5 spin-polarized fermions with Coulomb and harmonic forces in 2D

In the 2D continuum (ħ = 1), 5 spin-polarized fermions have H = Σ pᵢ²/2 + Σ (−1/rᵢⱼ + rᵢⱼ²/10), with 10 pairs. Bound the lowest energy E at zero total momentum.

Final and intermediate bounds are rounded outwards (lower ones down, upper ones up), with their coefficients rounded in the safe direction. Gaps come from the printed numbers.

1. Hall and Post's identity. At zero total momentum Σ pᵢ² = Σ (pᵢ − pⱼ)²/5, so H is 2/5 of a sum over pairs of h = −∇² − 5/(2r) + r²/4. All 10 pairs are odd in r.

2. A Coulomb envelope. Positive powers of r are convex in 1/r, so they lie above their tangents, and −∇² − g/r ≥ −g²/(2ℓ + 1)² at angular momentum ℓ.
Touching at r = 1.3, h ≥ −∇² + 1.2675 − 3.5985/r ≥ 1.2675 − 3.5985²/9 ≥ −0.172 for odd pairs.
So E ≥ 4(−0.172) ≥ −0.69.

3. Local energies. If φu > 0 and Q = r(h − ε)(φu)/φ ≥ 0, then h ≥ ε at that angular momentum, by Barta's inequality. The polynomial u is the series solution of Q = 0, cut off and rounded down.
Odd pairs are lowest at ℓ = 1.
ε = 0.08, φ = r·exp(−1.1r − 0.12r²): Q = −ru″ − (3 − 2.2r − 0.48r²)u′ + (0.8 − 0.33r − 0.528r² + 0.1924r³)u.
Then u = 1 + 0.26r gives Q ≥ 0.02 + 0.45r − 0.489r² + 0.0551r³ + 0.0500r⁴ ≥ r(r − 1.48)²(0.2031 + 0.0500r), term by term.
ε = 0.14, φ = r·exp(−1.4r − 0.12r²): Q = −ru″ − (3 − 2.8r − 0.48r²)u′ + (1.7 − 1.14r − 0.672r² + 0.1924r³)u.
Then u = 1 + 0.5666r + 0.1762r² gives Q ≥ 0.0002 + 0.0001r + 0.24030r² − 0.22008r³ − 0.0093926r⁴ + 0.033900r⁵ ≥ r²(r − 1.57)²(0.09705 + 0.033900r), term by term.
The first polynomial gives E ≥ 4·0.08 = 0.32, and the last E ≥ 4·0.14 = 0.56.

4. A trial state. Fill the unit oscillator's orbitals, labelled by right and left circular quanta: (0,0) (1,0) (0,1) (2,0) (1,1) for all spins parallel. The pair distribution follows from the form factors ⟨a|e^(ik·r)|b⟩, quoted without e^(−x/2), where x = k²/2. Each mode contributes the Laguerre polynomial Lₙ(y) on the diagonal, and the squared modulus (m!/n!)y^(n−m)[Lₘ^(n−m)(y)]² between m < n quanta, with y = x/2. The squared form factors between different orbitals are x/2 for (0,0)(1,0), (0,0)(0,1); x²/8 for (0,0)(2,0); x²/4 for (0,0)(1,1), (1,0)(0,1); x − x²/2 + x³/16 for (1,0)(2,0); x/2 − x²/2 + x³/8 for (1,0)(1,1), (0,1)(1,1); x³/16 for (0,1)(2,0); x²/2 − x³/4 + x⁴/32 for (2,0)(1,1).
The diagonal form factors sum to 5 − 3x + 3x²/8, whose square is 25 − 30x + 51x²/4 − 9x³/4 + 9x⁴/64.
Exchange removes the sum of all squared moduli, 5 + 5x²/2 − x³/2 + 9x⁴/64.
Halving the rest, Σ⟨e^(ik·rᵢⱼ)⟩ = (10 − 15x + 41x²/8 − 7x³/8)e^(−x). By Fourier transformation, xʲe^(−x) adds to ⟨rˢ⟩ the Gaussian's value times (−s/2)(1 − s/2)…(j − 1 − s/2).
In Σ⟨1/rᵢⱼ⟩ the powers of x count as 1, 1/2, 3/4, 15/8 times √(π/2), which gives (10 − 15/2 + 123/32 − 105/64)·√(π/2) ≥ 5.8944.
In Σ⟨rᵢⱼ²⟩ the powers of x count as 1, −1, 0, 0 times 2, which gives (10 + 15)·2 = 50.
No particle can lose a quantum, so the centre of mass is in its ground state, and the relative motion has the oscillator energy 6 + 4 = 10, half of it kinetic.

5. The upper bound. Stretching that state by t gives ⟨H⟩ ≤ 5/t² − 5.8944/t + 5t². At t = 0.84, E ≤ 3.60.

Result: 0.56 ≤ E ≤ 3.60. Relative to the trial state's kinetic energy, 5/0.84² ≈ 7.09, the gaps are 60.5% (Coulomb envelope), 46.3% (first polynomial) and 42.9% (last polynomial). The pair's numerical solution, which guided each ε, would give 0.71 (uncertified).

Second case. 5 spin-polarized fermions have H = Σ pᵢ²/2 + Σ (−1/rᵢⱼ + rᵢⱼ²/2), with 10 pairs.

1. Hall and Post's identity. At zero total momentum Σ pᵢ² = Σ (pᵢ − pⱼ)²/5, so H is 2/5 of a sum over pairs of h = −∇² − 5/(2r) + 5r²/4. All 10 pairs are odd in r.

2. A Coulomb envelope.
Touching at r = 1, h ≥ −∇² + 3.75 − 5/r ≥ 3.75 − 5²/9 ≥ 0.972 for odd pairs.
So E ≥ 4·0.972 ≥ 3.88.

3. Local energies.
Odd pairs are lowest at ℓ = 1.
ε = 1.68, φ = r·exp(−0.87r − 0.44r²): Q = −ru″ − (3 − 1.74r − 1.76r²)u′ + (0.11 + 1.0831r − 1.5312r² + 0.4756r³)u.
Then u = 1 + 0.0366r gives Q ≥ 0.0002 + 1.150r − 1.428r² + 0.4195r³ + 0.01740r⁴ ≥ r(r − 1.553)²(0.47354 + 0.01740r), term by term.
ε = 1.876, φ = r·exp(−1.3r − 0.44r²): Q = −ru″ − (3 − 2.6r − 1.76r²)u′ + (1.4 − 0.046r − 2.288r² + 0.4756r³)u.
Then u = 1 + 0.4666r + 0.2275r² gives Q ≥ 0.0002 + 0.0004r + 0.013252r² + 0.19835r³ − 0.29861r⁴ + 0.10819r⁵ ≥ r²(r − 1.41)²(0.006485 + 0.10819r), term by term.
The first polynomial gives E ≥ 4·1.68 = 6.72, and the last E ≥ 4·1.876 ≥ 7.50.

4. A trial state. As in the last case.

5. The upper bound. Stretching that state by t gives ⟨H⟩ ≤ 5/t² − 5.8944/t + 25t². At t = 0.6, E ≤ 13.07.

Result: 7.50 ≤ E ≤ 13.07. Relative to the trial state's kinetic energy, 5/0.6² ≈ 13.9, the gaps are 66.1% (Coulomb envelope), 45.7% (first polynomial) and 40.1% (last polynomial). The pair's numerical solution would give 7.57 (uncertified).